The scattering parameter of the Pöschl–Teller potential in the d wave, bounded by its Born series

In the continuum in three dimensions, H = −∇² + g v(r) (ħ = 1, mass ½), with v(r) = sech²(r). At zero energy and ℓ = 2 the radial function R approaches r² − a/r³. How tightly do N Born terms confine a at g = 30 and g = −16, and what changes with ℓ = 3?

Bounds are rounded outwards (lower ones down, upper ones up), as is the limit on the eigenvalues x, but coefficients in formulas go to the nearest. Percentages, except shares of μ, come from the printed numbers.

In the Born series a = m₀g − m₁g² + m₂g³ − …, each order inserts v and the zero-energy Green function min(r, s)²/(5 max(r, s)³) once more. Piecewise Taylor polynomials enclose these nested integrals in 0.5 s:

m₀ = ∫ r⁶ v dr/5 ≈ 4.434980
m₁ ≈ 0.05674168, m₂ ≈ 0.001764573, m₃ ≈ 0.00007036142, m₄ ≈ 3.078015×10⁻⁶, m₅ ≈ 1.400504×10⁻⁷, m₆ ≈ 6.487318×10⁻⁹

These are moments of a positive measure μ on the eigenvalues x of the Birman–Schwinger kernel K = √v (−∇²)⁻¹ √v, and a = ∫ g dμ/(1 + gx). Here Tr K ≈ 0.13863 and Tr K² ≈ 0.0031796, which exceeds each x², so 0 < x < 1/17.7. For g > −17.7, Jensen's inequality for dμ shows that 4.43498g/(1 + 0.0127941g) is below a for repulsion and above it for attraction. For x dμ it gives a ≤ 4.43498g − 0.0567417g²/(1 + 0.0310984g). For (1 − 17.7x)dμ, whose mean is (m₁ − 17.7m₂)/(m₀ − 17.7m₁) ≈ 0.00743554, it gives a ≥ 3.95058g/(1 + 0.00743554g) + 0.484395g/(1 + 10g/177). With m₀m₂ − m₁² ≈ 0.0046062, m₀m₃ − m₁m₂ ≈ 0.00021193 and m₁m₃ − m₂² ≈ 8.7871×10⁻⁷, the two-point Gauss rule sharpens the first formula to (4.43498g + 0.147306g²)/(1 + 0.0460087g + 0.000190765g²). Decimals are shown rounded, while these formulas, the Born sums and the bounds use unrounded ones. The tables use such rules for N moments, fixing nodes at the ends of the range as needed (Radau, Lobatto), and gaps are relative to a as found by direct integration.

At g = 30 the series diverges, its radius being below m₂/m₃ ≈ 25.08:
N | Born sum | lower | upper | gap
1 | 133.0 | 49 | 134 | 81%
2 | 81.98 | 96.1 | 114.1 | 17%
3 | 129.6 | 102.2 | 106.7 | 4.3%
4 | 72.63 | 104.08 | 105.14 | 1.0%
5 | 147.4 | 104.37 | 104.613 | 0.23%
6 | 45.33 | 104.516 | 104.565 | 0.047%
7 | 187.2 | 104.5229 | 104.5308 | 0.0076%
Direct integration (uncertified) gives 104.5290, so the upper bound has 58% of the slack at N = 4.

At g = −16 the sector has no bound state, since 16 < 17.7:
N | Born sum | lower | upper | gap
1 | −70.96 | −739 | −70 | 609%
2 | −85.49 | −223 | −89 | 122%
3 | −92.71 | −153 | −99 | 49%
4 | −97.32 | −132 | −106.3 | 23%
5 | −100.6 | −121 | −109.02 | 11%
6 | −102.9 | −113.8 | −109.75 | 3.7%
7 | −104.6 | −110.76 | −109.880 | 0.80%
Direct integration (uncertified) gives −109.899, so the four-term sum misses by 11% and the Gauss rule by 3.3%.

With ℓ = 3, R approaches r³ − a/r⁴:
m₀ = ∫ r⁸ v dr/7 ≈ 44.83049
m₁ ≈ 0.1313466, m₂ ≈ 0.001582191, m₃ ≈ 0.00002942241
Now Tr K ≈ 0.099021 and Tr K² ≈ 0.0011843, so 0 < x < 1/29. For g > −29, 43.6592g/(1 + 0.00208338g) + 1.17125g/(1 + g/29) ≤ a ≤ 44.8305g − 0.131347g²/(1 + 0.0120459g). At g = 30 that is 1250.0 ≤ a ≤ 1258.1, around the integrated 1254.89, a gap of 0.65% instead of 4.3%. The Gauss rule (44.8305g + 0.796696g²)/(1 + 0.0207011g + 0.0000253585g²) gives a ≥ 1254.33. Numerically, the largest x is 1/37.64 instead of 1/21.23, and its share of μ 2.4% instead of 13%.